Freezing one spin at a time: a lower bound for a sawtooth ring of 4 triangles in the Hubbard model

The eight sites have one orbital each, and the 12 bonds are 1–2–3–4, 1–4, 1–5, 1–6, 2–5, 2–7, 3–7, 3–8, 4–6 and 4–8. The Hamiltonian is H = −t Σ hᵢⱼ + U Σ nᵢ↑nᵢ↓, where hᵢⱼ = Σσ (c†ᵢσ cⱼσ + h.c.) hops along a bond. Here t = −1 and U = 2, so energies are in units of |t|.

We bound E₀, the lowest energy of this finite lattice model with eight electrons, from below using only 8×8 matrices.

Bounds are rounded outwards (lower ones down, upper ones up, after a tiny safety margin that can shift even round values), unless marked “about”. Gaps and percentages come from the printed numbers.

The one-electron levels are −2, −1.414 (twice), −1.236, 0, 1.414 (twice) and 3.236, so eight free electrons close a shell below a gap of 1.236. Minimizing the one-body part and the interaction separately gives about −12.13. From above, the best determinant found gives −8.0759 and a Lanczos vector of spin 0 over 4900 determinants gives E₀ ≤ −8.5173, a correlation energy of 0.4414.

Every multiplet has a state with four electrons of each spin. Write H = H↑ + H↓, where H↑ has the up spins' one-body terms and half of the interaction. The down electrons don't move in H↑ (a Falicov–Kimball model), so its minimum is found by freezing them on four sites, raising those by 1, and filling the lowest four levels. H↓ has the same minimum. There are 70 patterns, in 13 symmetry classes, and all were bounded in interval arithmetic in <0.01 s. These are the lowest eight and the highest two. A bond is cut if just one of its ends holds a frozen electron.

frozen on | equivalent patterns | bonds cut | moving electrons there | energy ≥
{5, 6, 7, 8} | 1 | 8 | 1.29 | −4.5616
{3, 5, 6, 7} | 8 | 8 | 1.39 | −4.4412
{1, 5, 6, 7} | 8 | 6 | 1.55 | −4.3700
{1, 3, 6, 7} | 4 | 8 | 1.47 | −4.3302
{2, 3, 6, 7} | 4 | 6 | 1.48 | −4.3250
{2, 3, 5, 6} | 8 | 8 | 1.50 | −4.3117
{2, 4, 5, 6} | 4 | 8 | 1.48 | −4.3087
{1, 2, 6, 7} | 4 | 6 | 1.56 | −4.3015
{1, 2, 3, 5} | 8 | 6 | 1.59 | −4.1757
{1, 2, 3, 4} | 1 | 8 | 1.87 | −4.0001

With {5, 6, 7, 8} frozen, the filled levels are −2, −1 (twice) and −0.562, and the next is 1.000. No pattern cuts more than its eight bonds. Before rounding, the filled levels add up to the table's first energy, so E₀ ≥ 2×(−4.5616) = −9.1232. That closes 83% of the distance from −12.13 to the upper bound and leaves 137% of the correlation energy.

Nothing yet makes the frozen and the moving electrons share one density, as the two spins do at Sᶻ = 0 in any multiplet. Adding Σ wᵢ(nᵢ↑ − nᵢ↓) to H↑ and subtracting it from H↓ leaves H unchanged, and keeps the halves mirror images. A moving electron now pays wᵢ and a frozen one −wᵢ. The table gives mean densities per spin and site for the pattern above, each rounded on its own, and tuned values of w, with w₁ = 0.

equivalent sites | frozen | moving | trial state | w
1, 2, 3, 4 | 0 | 0.68 | 0.54 | 0
5, 6, 7, 8 | 1 | 0.32 | 0.46 | −0.11

lowest patterns now | bonds cut | filled levels' sum ≥ | Σw over the pattern | energy ≥
{1, 3, 6, 7} | 8 | −4.5275 | −0.22 | −4.3075
{1, 3, 4, 5} | 8 | −4.4137 | −0.11 | −4.3037
{2, 3, 6, 7} | 6 | −4.5230 | −0.22 | −4.3030
{1, 2, 3, 5} | 6 | −4.4005 | −0.11 | −4.2905
{2, 3, 5, 6} | 8 | −4.5099 | −0.22 | −4.2899
{2, 4, 5, 6} | 8 | −4.5075 | −0.22 | −4.2875

So E₀ ≥ 2×(−4.3075) = −8.6150, and the gap shrinks by 84%, to 22% of the correlation energy. For other U and electron numbers N the same steps give:

U | N | a lowest pattern at w = 0 | bonds cut | E₀ ≥ | with tuned w | E₀ ≤ (determinant)
−4 | 8 | {1, 2, 3, 4} | 8 | −22.929 | −22.337 | −20.958
0.5 | 8 | {5, 6, 7, 8} | 8 | −11.295 | −11.153 | −11.111
4 | 8 | {5, 6, 7, 8} | 8 | −6.929 | −6.195 | −4.337
8 | 8 | {5, 6, 7, 8} | 8 | −4.271 | −3.723 | −2.032
16 | 8 | {5, 6, 7, 8} | 8 | −2.182 | −1.976 | −1.003
2 | 2 | {5} | 2 | −4.001 | −3.733 | −3.524
2 | 4 | {6, 7} | 4 | −6.829 | −6.356 | −6.064
2 | 6 | {1, 5, 6} | 4 | −8.752 | −8.253 | −7.551
2 | 10 | {1, 2, 3, 4, 5} | 6 | −6.578 | −6.259 | −5.844
2 | 12 | {1, 2, 3, 4, 6, 7} | 4 | −1.079 | −0.830 | −0.512
2 | 14 | {1, 2, 3, 4, 5, 6, 7} | 2 | 5.632 | 5.759 | 5.824